Casimir bounds for a Heisenberg magnet on an infinite decorated chain of five sites per cell

Site i has spin sᵢ and spin vector Sᵢ (ħ = 1). H is the sum of h over all shifts of the site numbers by multiples of 5. Enclose the ground-state energy per cell, e₀, for
  (a) h = S₁·S₄ + S₂·S₅ + S₃·S₄ + S₃·S₇ + S₄·S₅, with all spins 1/2
  (b) h = 2S₁·S₄ + 2S₂·S₅ + 3S₃·S₄ + 3S₃·S₇ + S₄·S₅, with all spins 3/2
  (c) h = 5S₁·S₄ + 3S₂·S₅ + 5S₃·S₄ + 3S₃·S₇ + 2S₄·S₅, with all spins 1/2
  (d) h = S₁·S₄ + S₂·S₅ + 2S₃·S₄ + S₃·S₇ + S₄·S₅, with all spins 1

Bounds are rounded outwards (lower ones down, upper ones up). Percentages come from the rounded numbers as printed.

(a) Giving each term its own lowest eigenvalue, e₀ ≥ −15/4. Larger blocks can do better, and the addition of angular momenta solves some of them. Translates of a term count as the same term.

If the spins of two groups of sites add up to p ≥ q, the scalar product of their spin vectors is at least −q(p + 1). Allowing stars (a site with some of its neighbours), write h as the sum of the left sides in
  S₇·(S₃ + S₁₀) ≥ −(1/2)·2 = −1
  S₄·(S₁ + S₃ + S₅) ≥ −(1/2)·(5/2) = −5/4
So e₀ ≥ −9/4 = −2.25.

For an upper bound, take the state, repeated every ten sites, with
  S₃ + S₁₀ (spin 1) and S₇ coupled to spin 1/2 up, with scalar product −1 and ⟨S₃ᶻ⟩ = ⟨S₁₀ᶻ⟩ = 1/3, ⟨S₇ᶻ⟩ = −1/6
  S₄ and S₁ + S₅ (spin 1) coupled to spin 1/2 up, with scalar product −1 and ⟨S₁ᶻ⟩ = ⟨S₅ᶻ⟩ = 1/3, ⟨S₄ᶻ⟩ = −1/6
  the singlets S₆·S₉ = S₈·S₁₂ = −3/4
In a group of sites at its largest spin p, Sᵢ acts as sᵢ/p times the group's spin, and an inner bond gives sᵢsⱼ. The moments follow from a rule: if spins p and q are coupled to total spin S with Sᶻ = S, the first has the mean z component [S(S+1) + p(p+1) − q(q+1)]/(2S + 2). A bond between separate factors of the state gives ⟨Sᵢᶻ⟩⟨Sⱼᶻ⟩. Two cells give e₀ ≤ [−1/2 + (1/3)·(−1/6) − 1/2 − 1/2 − 3/4 − 1/2 − 3/4]/2 = −16/9 ≤ −1.7777.

Hence −2.25 ≤ e₀ ≤ −1.7777, a gap of 27% of the trial energy's depth below the spectrum's mean (at 0). A ring of 10 sites gives −2.106 (uncertified).

(b) Term by term, e₀ ≥ −165/4.

Allowing stars, write h as the sum of the left sides in
  2S₇·(S₃ + S₁₀) ≥ −2·(3/2)·4 = −12
  S₃·(S₄ + S₇) ≥ −(3/2)·4 = −6
  S₄·(S₁ + S₃) ≥ −6
  S₄·(S₁ + S₃ + S₅) ≥ −(3/2)·(11/2) = −33/4
The shared terms add up: 2 + 1 = 3 for S₃·S₇; 1 + 1 + 1 = 3 for S₃·S₄; 1 + 1 = 2 for S₁·S₄. So e₀ ≥ −129/4 = −32.25.

For an upper bound, take the state, repeated every five sites, with
  S₁ + S₃ + S₁₀ (spin 9/2) and S₄ + S₇ (spin 3) coupled to spin 3/2 up, with scalar product −33/2 and ⟨S₁ᶻ⟩ = ⟨S₃ᶻ⟩ = ⟨S₁₀ᶻ⟩ = 11/10, ⟨S₄ᶻ⟩ = ⟨S₇ᶻ⟩ = −9/10
This gives ⟨h⟩ = 2·(−11/4) + 2·(−11/4) + 3·(−11/4) + 3·(−11/4) + (−9/10)·(11/10) = −28.49.

Hence −32.25 ≤ e₀ ≤ −28.49, a gap of 13% of the trial energy's depth below the spectrum's mean (at 0).

(c) Term by term, e₀ ≥ −27/2.

Allowing stars, write h as the sum of the left sides in
  3S₇·(S₃ + S₁₀) ≥ −3·(1/2)·2 = −3
  3S₄·(S₁ + S₃) ≥ −3
  2S₄·(S₁ + S₃ + S₅) ≥ −2·(1/2)·(5/2) = −5/2
Here 3 + 2 = 5 for S₁·S₄, S₃·S₄. So e₀ ≥ −17/2 = −8.5.

For an upper bound, take the state, repeated every five sites, with
  S₁ + S₃ (spin 1) and S₄ coupled to spin 1/2 up, with scalar product −1 and ⟨S₁ᶻ⟩ = ⟨S₃ᶻ⟩ = 1/3, ⟨S₄ᶻ⟩ = −1/6
  the singlet S₂·S₅ = −3/4
This gives ⟨h⟩ = 5·(−1/2) + 3·(−3/4) + 5·(−1/2) = −29/4 = −7.25.

Hence −8.5 ≤ e₀ ≤ −7.25, a gap of 17% of the trial energy's depth below the spectrum's mean (at 0). A ring of 10 sites gives −7.918.

(d) Term by term, e₀ ≥ −12.

Allowing stars, write h as the sum of the left sides in
  S₂·S₅ ≥ −1·2 = −2
  S₃·(S₄ + S₇) ≥ −1·3 = −3
  S₄·(S₁ + S₃ + S₅) ≥ −1·4 = −4
Here 1 + 1 = 2 for S₃·S₄. So e₀ ≥ −9.

For an upper bound, take the state, repeated every five sites, with
  S₁ + S₃ + S₅ (spin 3) and S₄ coupled to spin 2 down, with scalar product −4 and ⟨S₁ᶻ⟩ = ⟨S₃ᶻ⟩ = ⟨S₅ᶻ⟩ = −8/9, ⟨S₄ᶻ⟩ = 2/3
  S₂ᶻ = 1
This gives ⟨h⟩ = −4/3 − 8/9 + 2·(−4/3) − 8/9 − 4/3 = −64/9 ≤ −7.1111.

Hence −9 ≤ e₀ ≤ −7.1111, a gap of 27% of the trial energy's depth below the spectrum's mean (at 0).